Blume–Capel model on the centred square lattice, with J₁, J₂′, h and D

The infinite centred square lattice consists of the integer points (x, y), of type A where x + y is even and B where it is odd, with metric R² = x² + y². Each site has a spin S = 0 or ±1, and H = Σ J SᵢSⱼ + Σ D Sᵢ² − Σ h Sᵢ, counting each pair once, with couplings labelled by symmetry class.

class | R² | example | pairs per site
1 | 1 | (0,0) to (1,0), A–B | 2
2′ | 2 | (1,0) to (0,1), B–B | 1

Bound the ground-state energy per site, E₀, for (J₁, J₂′, h, D) = (4, 1, 1, 1), (3, 2, 9, 1), (8, 9, 3, 11) and (3, 2, 3, 4).

With spatial averages M = ⟨S⟩, Q = ⟨S²⟩ and C = ⟨SᵢSⱼ⟩, the energy per site is E = 2J₁C₁ + J₂′C₂′ − (1/2)hM_A − (1/2)hM_B + (1/2)DQ_A + (1/2)DQ_B. An inequality that holds in every state of a small cluster can be averaged over all the cluster's symmetry images. That makes it a linear constraint on these moments in any configuration, periodic or not. Below, a, b, c, … are the values on a cluster's sites, in order, and brackets give the classes of their pairs. Each step adds a constraint that the last optimum violates, and minimizes E again. The steps were picked from a wider search, with the final certificate known.

For (4, 1, 1, 1), E = −(1/2)M_A − (1/2)M_B + (1/2)Q_A + (1/2)Q_B + 8C₁ + C₂′. Term by term, E ≥ −10 at the moments (M_A, M_B, Q_A, Q_B, C₁, C₂′) = (1, 1, 0, 0, −1, −1).
On the site a (0,0) [type A], the integer N = a has ⟨N⟩ = M_A and ⟨N²⟩ = Q_A, so N(N−1) ≥ 0 gives L₁ = −M_A + Q_A ≥ 0. It was −1 at the last optimum; now linear programming gives E ≥ −19/2 at (1, 1, 1, 0, −1, −1).
On (1,0) [type B], (a)(a−1) ≥ 0 gives L₂ = −M_B + Q_B ≥ 0. It was −1; now E ≥ −9 at (1, 1, 1, 1, −1, −1).
On (0,0), (1,0) [types AB; in class 1], (a+b)(a+b−1) ≥ 0 gives L₃ = −M_A − M_B + Q_A + Q_B + 2C₁ ≥ 0. It was −2; now E ≥ −8 at (1, −1, 1, 1, −1, −1).
On the right triangle a (0,0), b (1,0), c (0,1) [types ABB; ab, ac in class 1; bc in 2′], (2a+b+c)(2a+b+c+1) ≥ 0 gives L₄ = M_A + M_B + 2Q_A + Q_B + 4C₁ + C₂′ ≥ 0. It was −2; now E ≥ −6 at (1, −1, 1, 1, −1, 1).
The certificate is E + 6 = (3/2)L₃ + L₄ + 3(1 − Q_A) + 2(1 − Q_B) + (1 + C₁), in which no term is negative. From above, a search of periodic cells suggests S = −1 on type A and S = +1 on type B. Per cell SᵢSⱼ sums to −4 over 4 and 2 over 2 pairs, and the moments are (−1, 1, 1, 1, −1, 1), so E₀ = −6.
Relative to the ordering energy (a uniformly random configuration’s energy minus this one’s), 2/3 + 6 = 20/3, the gap went 60%, 53%, 45%, 30%, 0, and dropping one constraint reopens it to 45% (L₃) or 30% (L₄).

For (3, 2, 9, 1), E = −(9/2)M_A − (9/2)M_B + (1/2)Q_A + (1/2)Q_B + 6C₁ + 2C₂′. With L₁ to L₄, E ≥ −10 at (1, 1, 1, 1, 0, −1).
On (1,0), (0,1) [types BB; in class 2′], (a+b)(a+b−1) ≥ 0 gives L₅ = −M_B + Q_B + C₂′ ≥ 0. It was −1; now E ≥ −17/2 at (1, 0, 1, 1, −1/2, −1).
On the sites of L₃, (2a+b−1)(2a+b−2) ≥ 0 gives L₆ = 2 − 6M_A − 3M_B + 4Q_A + Q_B + 4C₁ ≥ 0. It was −1; now E ≥ −65/8 at (3/4, 0, 1, 1, −5/8, −1).
On the sites of L₃, −a − b + ab ≥ −1 in all 3² states, so L₇ = 1 − M_A − M_B + C₁ ≥ 0. It was −3/8; now E ≥ −13/2 at (1, −1/2, 1, 1/2, −1/2, −1).
On the sites of L₅, a + b + ab ≥ −1 in all 3² states, so L₈ = 1 + 2M_B + C₂′ ≥ 0. It was −1; now E ≥ −32/5 at (2/5, 0, 1, 1, −3/5, −1).
On the sites of L₄, (a+b+c)(a+b+c−1) ≥ 0 gives L₉ = −M_A − 2M_B + Q_A + 2Q_B + 4C₁ + 2C₂′ ≥ 0. It was −9/5; now E ≥ −11/2 at (1, 0, 1, 1, 0, −1).
The certificate is E + 11/2 = 3L₇ + (3/4)L₉ + (3/4)(1 − M_A) + (1/4)(1 − Q_A) + (1 − Q_B) + (1/2)(1 + C₂′). Take S = −1 at (1,0); otherwise S = +1, with periods (2,0), (0,2) (4-site √2×√2 cell). Per cell SᵢSⱼ sums to 0 over 8 and −4 over 4 pairs, which matches the optimum, so E₀ = −11/2.
Relative to the ordering energy, 2/3 + 11/2 = 37/6, the gap went 73%, 49%, 43%, 16%, 15%, 0, and dropping one constraint reopens it to 21% (L₇) or 15% (L₉). For general couplings the multipliers are h − 2J₁ on L₇, (4J₁ − h)/4 on L₉, (4J₁ − h)/4 on (1 − M_A), (4J₁ − h − 2D)/4 on (1 − Q_A), (4J₁ − h − D)/2 on (1 − Q_B) and (2J₂′ + h − 4J₁)/2 on (1 + C₂′). Varying h alone, the proof holds for 8 ≤ h ≤ 10.

For (8, 9, 3, 11), E = −(3/2)M_A − (3/2)M_B + (11/2)Q_A + (11/2)Q_B + 16C₁ + 9C₂′. With L₁ to L₉, E ≥ −7/2 at (0, 0, 0, 1, 0, −1).
The certificate is E + 7/2 = (5/4)L₄ + (11/8)L₈ + (11/4)L₉ + (1/4)Q_A + (5/4)(1 − Q_B) + (7/8)(1 + C₂′). Take S = −1 at (1,0); S = +1 at (0,1); otherwise S = 0, with periods (2,0), (0,2) (4-site √2×√2 cell). Per cell SᵢSⱼ sums to 0 over 8 and −4 over 4 pairs, which matches the optimum, so E₀ = −7/2.
Relative to the ordering energy, 22/3 + 7/2 = 65/6, dropping one constraint reopens the gap to 44% (L₄), 23% (L₈) or 43% (L₉). The simpler choice of S = −1 on type A and S = +1 on type B has moments (−1, 1, 1, 1, −1, 1), so the certificate's nonzero terms are L₈ = 4, Q_A = 1 and 1 + C₂′ = 2, and it lies (11/8)·4 + (1/4)·1 + (7/8)·2 = 15/2 above the lower bound.

For (3, 2, 3, 4), E = −(3/2)M_A − (3/2)M_B + 2Q_A + 2Q_B + 6C₁ + 2C₂′. With L₁ to L₉, E ≥ −5/4 at (4/5, −1/2, 4/5, 9/10, −7/10, 0).
On the sites of L₄, (2a+b+c)(2a+b+c−1) ≥ 0 gives L₁₀ = −M_A − M_B + 2Q_A + Q_B + 4C₁ + C₂′ ≥ 0. It was −3/5; now E ≥ −4/5 at (3/5, −3/5, 1, 1/5, −3/5, 1/5).
On the sites of L₅, (a+b)(a+b+1) ≥ 0 gives L₁₁ = M_B + Q_B + C₂′ ≥ 0. It was −1/5; now E ≥ −3/4 at (1, −1/2, 1, 1/2, −1/2, 0).
The certificate is E + 3/4 = (1/4)L₉ + (5/4)L₁₀ + (1/4)L₁₁ + (3/4)(1 − Q_A). Take S = −1 at (1,0); S = 0 at (0,1); otherwise S = +1, with periods (2,0), (0,2) (4-site √2×√2 cell). Per cell SᵢSⱼ sums to −4 over 8 and 0 over 4 pairs, which matches the optimum, so E₀ = −3/4.
Relative to the ordering energy, 8/3 + 3/4 = 41/12, the gap went 15%, 1.5%, 0, and dropping one constraint reopens it to 7.3% (L₉), 15% (L₁₀) or 1.5% (L₁₁). For general couplings the multipliers are h − J₁ on L₃, (2J₂′ + 2h − 2J₁ − D)/2 on L₈, (4J₂′ + 3h − 4J₁ − D)/4 on L₉, (8J₁ − 4J₂′ − 5h + D)/4 on L₁₀, (4J₁ − 4J₂′ − 5h + 3D)/4 on L₁₁ and (8J₁ − 4J₂′ − 3h − D)/4 on (1 − Q_A). Varying h alone, the proof holds for 3 ≤ h ≤ 16/5.

The searches whose results were kept took 0.2 s.